Quenched free energy of a disordered hard-core gas on a ladder

No two neighbouring sites of an infinite two-leg ladder may both be occupied. A step adds a rung, with weight u for a particle on the first leg, v for one on the second, or w if it is empty. Steps are independently of type A with (u, w) = (3, 1) or B with (u, w) = (1, 3), with probabilities 3/4 and 1/4, and v = 1 throughout. Bound γ = lim ⟨ln Z⟩/N = −βf per step.

Bounds are rounded outwards (lower ones down, upper ones up), as are the least and greatest ratios below. Gaps come from the printed numbers.

The state is the last rung, 00, 10 or 01. From the old state (row) to the new (column), the transfer matrices are A = [1 3 1; 1 0 1; 1 3 0] and B = [3 1 1; 3 0 1; 3 1 0].

By Jensen, averaging Z itself bounds γ from above: (3/4)A + (1/4)B = [3 5 2; 3 0 2; 3 5 0]/2 has the characteristic polynomial 4λ³ − 6λ² − 31λ − 15 and top eigenvalue 3.7995, so γ ≤ 1.3349. Multiplying each type's matrix by some c > 0 only adds ⟨ln c⟩ to γ, but can improve this annealed bound (Morita). Annealing shifts the types' frequencies to 0.671 and 0.329, and c = (3, 2) counters that. It gives [15 29 11; 15 0 11; 15 29 0]/4, with eigenvalue 10.1409, and subtracting (3/4) ln 3 + (1/4) ln 2 leaves γ ≤ 1.3194. Such weights on runs of 2, 3 and 4 steps give 1.318807, 1.318748 and 1.3187350. From below, ln Z is convex in the entries' logarithms, so each entry may be replaced by its geometric mean: [1.3161 2.2795 1; 1.3161 0 1; 1.3161 2.2795 0] has eigenvalue 3.4676, and γ ≥ 1.2434.

End the product of matrices with the column e = (4, 2, 3), which doesn't change γ. A step M after the k steps W multiplies Z by a weighted mean of the ratios of WMe's components to We's, whatever came earlier. So the mean logarithms of the least and greatest ratio bound γ.
k = 0: Ae = (13, 7, 10): 13/4 to 7/2; Be = (17, 15, 14): 17/4 to 15/2. So (3/4) ln(13/4) + (1/4) ln(17/4) ≤ γ ≤ (3/4) ln(7/2) + (1/4) ln(15/2), or 1.245 ≤ γ ≤ 1.444.
k = 1: AAe = (44, 23, 34): 23/7 to 17/5; ABe = (76, 31, 62): 31/7 to 31/5; BAe = (56, 49, 46): 49/15 to 56/17; BBe = (80, 65, 66): 13/3 to 33/7. So (9/16) ln(23/7) + (3/16) ln(31/7) + (3/16) ln(49/15) + (1/16) ln(13/3) ≤ γ ≤ (9/16) ln(17/5) + (3/16) ln(31/5) + (3/16) ln(56/17) + (1/16) ln(33/7), or 1.261 ≤ γ ≤ 1.351.
k = 2: AAAe = (147, 78, 113): 113/34 to 78/23; AABe = (231, 138, 169): 169/34 to 6; ABAe = (249, 102, 203): 203/62 to 102/31; ABBe = (341, 146, 275): 275/62 to 146/31; BAAe = (189, 166, 155): 155/46 to 166/49; BABe = (321, 290, 259): 259/46 to 290/49; BBAe = (263, 214, 217): 263/80 to 214/65; BBBe = (371, 306, 305): 305/66 to 306/65. So 1.300 ≤ γ ≤ 1.343.
k = 3: AAAAe = (494, 260, 381): 10/3 to 381/113; AAABe = (814, 400, 645): 200/39 to 645/113; AABAe = (758, 452, 555): 226/69 to 555/169; AABBe = (1054, 616, 779): 308/69 to 779/169; ABAAe = (842, 344, 687): 172/51 to 687/203; ABABe = (1450, 580, 1191): 290/51 to 5.867; ABBAe = (1122, 480, 905): 240/73 to 181/55; ABBBe = (1594, 676, 1289): 338/73 to 4.688; BAAAe = (632, 554, 519): 277/83 to 519/155; BAABe = (1000, 862, 831): 431/83 to 831/155; BABAe = (1052, 950, 849): 95/29 to 849/259; BABBe = (1444, 1298, 1169): 649/145 to 167/37; BBAAe = (888, 722, 733): 361/107 to 733/217; BBABe = (1512, 1222, 1253): 611/107 to 179/31; BBBAe = (1220, 1006, 1003): 503/153 to 3.289; BBBBe = (1724, 1418, 1419): 709/153 to 4.653. The unrounded ratios give 1.307 ≤ γ ≤ 1.328.

Gaps are relative to the plain annealed bound's excess over the last row's midpoint, 0.0162.
k | sequences | γ ≥ | γ ≤ | gap | time
3 | 16 | 1.307 | 1.328 | 130% | <0.01 s
4 | 32 | 1.3146 | 1.3238 | 57% | <0.01 s
5 | 64 | 1.3163 | 1.3207 | 27% | <0.01 s
6 | 128 | 1.3178 | 1.3199 | 13% | <0.01 s
7 | 256 | 1.31822 | 1.31914 | 5.7% | <0.01 s
8 | 512 | 1.31854 | 1.31897 | 2.7% | <0.01 s
10 | 2,048 | 1.318690 | 1.318782 | 0.57% | 0.01 s
12 | 8,192 | 1.318722 | 1.318743 | 0.13% | 0.04 s
14 | 32,768 | 1.3187294 | 1.3187337 | 0.027% | 0.2 s
16 | 131,072 | 1.31873092 | 1.31873182 | 0.0056% | 0.6 s

The periodic chain AABA = [65 168 54; 38 105 30; 48 120 41] grows at 1.3308 per step, above γ. Long pure stretches, with eigenvalues 3.3539 and 2 + √7, give 1.2916, below γ.